Delsarte–Yudin bounds for 26 particles on the sphere S² with the flat-topped repulsion exp(−(r/1.5)⁴)

N = 26 classical particles lie on the unit sphere in ℝ³, and r is the chord between two. The energy E sums exp(−(r/1.5)⁴) over all 325 pairs, and E₀ is its minimum. Particles may coincide.

Bounds, including those on the energy's second difference in N, are rounded outwards (lower ones down, upper ones up). Gaps and the slack on the trial come from the printed bounds.

Write exp(−(r/1.5)⁴) as f(t), with t = x·y = 1 − r²/2. The zonal polynomials of S² are P₁ = t, P₂ = (3t² − 1)/2, P₃ = (5t³ − 3t)/2, P₄ = (35t⁴ − 30t² + 3)/8, P₅ = (63t⁵ − 70t³ + 15t)/8, … By the addition theorem, each structure factor S_k = 1 + (1/13) Σ_pairs P_k(t) is a sum of squares. For h = Σ c_k P_k,
E = 338 c₀ − 13 h(1) + Σ_pairs (f − h) + 13 Σ_(k≥1) c_k S_k,
so E₀ ≥ 338 c₀ − 13 h(1) if h ≤ f and c₁, c₂, … ≥ 0. Numerically f = 0.493 + 0.569 P₁ + 0.0544 P₂ − 0.0940 P₃ − 0.0284 P₄ + 0.00405 P₅ + 0.00281 P₆ + … The negative P₃ term rules out h = f.

Linear programs find h, and interval arithmetic proves h ≤ f. The dual optimum (uncertified) gives a particle w partners at each contact point t, and its first negative S_k shows the least degree worth trying next.
degree | t (w) with w ≥ 0.01 | f(t) | lower bound | next S_k ≤ −0.002 (k ≤ 30) | seconds
1 | −0.261 (20.6), 1 (4.4) | 0.285, 1 | 133.264 | S₂ = −2.8 | 0.01
2 | −0.333 (19.5), 1 (5.5) | 0.246, 1 | 133.721 | – | 0.03

The best of 300 descents puts the particles on 4 sites, to within r = 0.02: 2 sites holding 7 and 2 sites holding 6. Pairs of sites lie at t = −0.385 (×1), −0.333 (×4), −0.277 (×1). Its S_k start 0.012, 0.12, 14, 6.7, 0.18, 10. Its verified energy gives 133.721 ≤ E₀ ≤ 133.918. Random positions average 160.08, so the correlation energy (the amount that the upper bound saves) is 26.16. Relative to the correlation energy, the gap is 2.5% at degree 1 and 0.75% at 2.

A short certificate is exactly
h = 0.43408 + 0.5415 P₁ + 0.0244 P₂,
with h ≤ f proved on 10 subintervals. It has h(1) = 0.99998 against f(1) = 1, so E₀ ≥ 133.719. Its slack on the trial is 0.199. From unrounded values, the S_k supply 60.0% of that, including S₁ (40.9%) and S₂ (19.1%). The table shares out the rest, assigning the trial's pairs to the nearest local minimum of f − h.
t | P₁, P₂ | f | h | pairs | share of slack
−0.333 | −0.333, −0.334 | 0.24562 | 0.24562 | 253 | 39.3%
1 | 1, 1 | 1.00000 | 0.99998 | 72 | 0.7%

The same h gives E₀ ≥ 0.21704N² − 0.49999N for every N.
N | lower | trial's sites × occupancy | upper
24 | 113.01528 | 4×6 | 113.01710
25 | 123.150 | 1×7 + 3×6 | 123.308
26 | 133.719 | 2×7 + 2×6 | 133.918
27 | 144.722 | 3×7 + 1×6 | 144.865
28 | 156.15964 | 4×7 | 156.16217
With the best bounds for 26, this puts E₀(27) − 2E₀(26) + E₀(25) between 0.03 and 0.74.

Must particles come close? If all pairs have r ≥ r₀, h ≤ f is only needed there, and degree 30 gives E ≥ 133.735 for r₀ = 0.02, E ≥ 133.812 for r₀ = 0.05 and E ≥ 134.401 for r₀ = 0.1. The last exceeds the upper bound, so every ground state has a pair with r < 0.1.